What does it cost to align the spins of W¹⁶⁺?

The tungsten ion W¹⁶⁺ has 58 electrons and a fixed nucleus, with H = Σᵢ(−½∇ᵢ² − 74/rᵢ) + W (continuum, nonrelativistic, atomic units), where W sums 1/rᵢⱼ over 1653 pairs. Bound the lowest energy E(S) at total spin S = 0, 4, 9, 13, 17, 22, 24, 28 and 29, and compare it with the ground state's, E₀.

Bounds, including those on the percentage cost of full polarization, are rounded outwards (lower ones down, upper ones up). Gaps and percentages come from the printed numbers.

The Hartree–Fock determinant [Kr] 4d¹⁰ 4f¹² ³H gives E₀ ≤ −15199. A multiplet of spin S or more has a component with 29 + S electrons up and 29 − S down, which fill levels separately. Without W, shell n holds n² of each at −2738/n²:

S | up, by shell | down, by shell | Σ 1/(2n²) | E(S) ≥
0 | 1 + 4 + 9 + 15 | 1 + 4 + 9 + 15 | 63/16 | −21562
4 | 1 + 4 + 9 + 16 + 3 | 1 + 4 + 9 + 11 | 3123/800 | −21377
9 | 1 + 4 + 9 + 16 + 8 | 1 + 4 + 9 + 6 | 1539/400 | −21069
13 | 1 + 4 + 9 + 16 + 12 | 1 + 4 + 9 + 2 | 1521/400 | −20823
17 | 1 + 4 + 9 + 16 + 16 | 1 + 4 + 7 | 1669/450 | −20310
22 | 1 + 4 + 9 + 16 + 21 | 1 + 4 + 2 | 1589/450 | −19337
24 | 1 + 4 + 9 + 16 + 23 | 1 + 4 | 173/50 | −18947
28 | 1 + 4 + 9 + 16 + 25 + 2 | 1 | 109/36 | −16581
29 | 1 + 4 + 9 + 16 + 25 + 3 | 0 | 61/24 | −13919

This already excludes S = 29 for the ground state. Smearing the 58 electrons to Gaussians of width s lowers their repulsion, and their difference from a screening charge (charges q shaped like exp(−r²/a²)) has a positive Coulomb energy. Dropping that square gives Onsager's inequality W ≥ Σᵢu(rᵢ) − D, with u(r) = maxₛ[Σq erf(r/√(a² + s²))/r − 1/(√(2π)s)] and D = ΣΣqq′/√(π(a² + a′²)). That leaves independent electrons, whose lowest levels we add up. In −½∇² − 74/r + u with no condition on the spin, (q, a) = (1.7, 0.02), (6.1, 0.058), (16.2, 0.15), (33.6, 0.42) gives D ≤ 5249.31 and, per electron, the lower bounds 1s² −2381.44, 2s² −407.14, 2p⁶ −392.47, 3s² −104.77, 3p⁶ −97.66, 3d¹⁰ −84.04, 4s² −32.18, 4p⁶ −29.10, 4d¹⁰ −23.36, 4f¹² −15.67, so E₀ ≥ −10228.48 − 5249.31 ≥ −15478.

Refitting the screening for each S, and taking a determinant of that spin, brackets each excitation energy:

S | determinant | E(S) ≤ | E(S) ≥ | E(S) − E₀
0 | [Kr] 4d¹⁰ 4f¹² | −15199 | −15478 | 0 to 279
4 | [Kr] 4d¹⁰ 4f⁹ 5s 5p² | −15193 | −15470 | 0 to 285
9 | [Kr] 4d⁷ 4f⁷ 5s 5p³ 5d⁴ | −15147 | −15416 | 0 to 331
13 | [Ar] 3d¹⁰ 4s² 4p⁴ 4d⁵ 4f⁷ 5s 5p³ 5d⁵ 5f³ | −15071 | −15331 | 0 to 407
17 | [Ar] 3d⁸ 4s 4p³ 4d⁵ 4f⁷ 5s 5p³ 5d⁵ 5f⁷ | −14857 | −15103 | 96 to 621
22 | [Ne] 3s² 3p⁴ 3d⁵ 4s 4p³ 4d⁵ 4f⁷ 5s 5p³ 5d⁵ 5f⁷ 5g 6s 6p³ | −14375 | −14594 | 605 to 1103
24 | [Ne] 3s 3p³ 3d⁵ 4s 4p³ 4d⁵ 4f⁷ 5s 5p³ 5d⁵ 5f⁷ 5g³ 6s 6p³ | −14147 | −14354 | 845 to 1331
28 | 1s² 2s 2p³ 3s 3p³ 3d⁵ 4s 4p³ 4d⁵ 4f⁷ 5s 5p³ 5d⁵ 5f⁷ 5g⁷ 6s 6p³ | −12420 | −12579 | 2620 to 3058
29 | 1s 2s 2p³ 3s 3p³ 3d⁵ 4s 4p³ 4d⁵ 4f⁷ 5s 5p³ 5d⁵ 5f⁷ 5g⁸ 6s 6p³ | −9967 | −10099 | 5100 to 5511

Here are the certificates for four of these rows. For S = 13, (q, a) = (2.7, 0.024), (10.5, 0.083), (22.6, 0.23), (21.7, 0.67) and D ≤ 4841.11 (the unrounded sum of self-energies near 121, 530, 886, 280 and cross terms near 370, 298, 98.6, 1095, 381, 781). For S = 17, (q, a) = (2.4, 0.023), (9.2, 0.076), (21.9, 0.22), (24, 0.7) and D ≤ 4555.75 (the unrounded sum of self-energies near 99.9, 444, 870, 328 and cross terms near 314, 268, 92.8, 977, 354, 808). For S = 24, (q, a) = (2.4, 0.023), (9.4, 0.077), (18, 0.25), (27.7, 0.73) and D ≤ 3966.94 (the unrounded sum of self-energies near 99.9, 458, 517, 419 and cross terms near 317, 194, 103, 730, 400, 729). For S = 29, (q, a) = (2.2, 0.035), (7.7, 0.11), (17.6, 0.28), (30.1, 0.71) and D ≤ 3301.71 (the unrounded sum of self-energies near 55.2, 215, 441, 509 and cross terms near 166, 155, 105, 508, 364, 783). Lower bounds on the filled levels:

subshell | S = 13 | S = 17 | S = 24 | S = 29
1s | 1↑ 1↓ −2389.37 | 1↑ 1↓ −2400.97 | 1↑ 1↓ −2426.33 | 1↑ −2506.43
2s | 1↑ 1↓ −416.00 | 1↑ 1↓ −425.56 | 1↑ 1↓ −447.94 | 1↑ −487.69
2p | 3↑ 3↓ −401.30 | 3↑ 3↓ −411.23 | 3↑ 3↓ −434.36 | 3↑ −480.24
3s | 1↑ 1↓ −113.45 | 1↑ 1↓ −119.63 | 1↑ −134.27 | 1↑ −149.46
3p | 3↑ 3↓ −106.40 | 3↑ 3↓ −112.82 | 3↑ −128.12 | 3↑ −145.02
3d | 5↑ 5↓ −92.89 | 5↑ 3↓ −99.96 | 5↑ −116.94 | 5↑ −136.24
4s | 1↑ 1↓ −38.53 | 1↑ −41.63 | 1↑ −48.07 | 1↑ −53.14
4p | 3↑ 1↓ −35.42 | 3↑ −38.57 | 3↑ −45.16 | 3↑ −50.67
4d | 5↑ −29.65 | 5↑ −32.89 | 5↑ −39.88 | 5↑ −45.84
4f | 7↑ −22.10 | 7↑ −25.44 | 7↑ −33.20 | 7↑ −38.91
5s | 1↑ −16.41 | 1↑ −17.53 | 1↑ −19.82 | 1↑ −21.26
5p | 3↑ −15.11 | 3↑ −16.19 | 3↑ −18.46 | 3↑ −20.00
5d | 5↑ −12.77 | 5↑ −13.79 | 5↑ −16.02 | 5↑ −17.57
5f | 3↑ −9.93 | 7↑ −10.83 | 7↑ −12.95 | 7↑ −14.16
5g | empty | empty | 3↑ −9.50 | 9↑ −10.02
6s | empty | empty | 1↑ −10.17 | 1↑ −10.60
6p | empty | empty | 3↑ −9.55 | 2↑ −10.01

So E(13) ≥ −10489.81 − 4841.11 ≥ −15331, E(17) ≥ −10547.03 − 4555.75 ≥ −15103, E(24) ≥ −10386.65 − 3966.94 ≥ −14354 and E(29) ≥ −6796.31 − 3301.71 ≥ −10099. As −15103 > −15199, every ground state of W¹⁶⁺ has S ≤ 16. S = 13 is not excluded: its determinant is 128 above the best one, but its gap is 260. Between neighbouring rows the bounds prove E(17) < E(22), E(22) < E(24), E(24) < E(28) and E(28) < E(29).

Each gap, split by evaluating the steps in the determinant, against its exchange energy X (uncertified):

S | gap | smearing loss | dropped square | the rest | X | gap/X
0 | 279 | 122 | 155 | 2 | 292 | 0.96
4 | 277 | 120 | 154 | 3 | 290 | 0.96
9 | 269 | 116 | 150 | 3 | 287 | 0.94
13 | 260 | 112 | 146 | 2 | 285 | 0.91
17 | 246 | 106 | 137 | 3 | 280 | 0.88
22 | 219 | 93 | 124 | 2 | 268 | 0.82
24 | 207 | 87 | 118 | 2 | 267 | 0.78
28 | 159 | 64 | 93 | 2 | 248 | 0.64
29 | 132 | 48 | 82 | 2 | 230 | 0.57

From S = 0 to 29 the antiparallel pairs, which no Fermi hole keeps apart, go from 841 to 0, and the smearing loss from 42% to 21% of X. Full polarization costs between 33.5% and 35.7% of the total binding energy.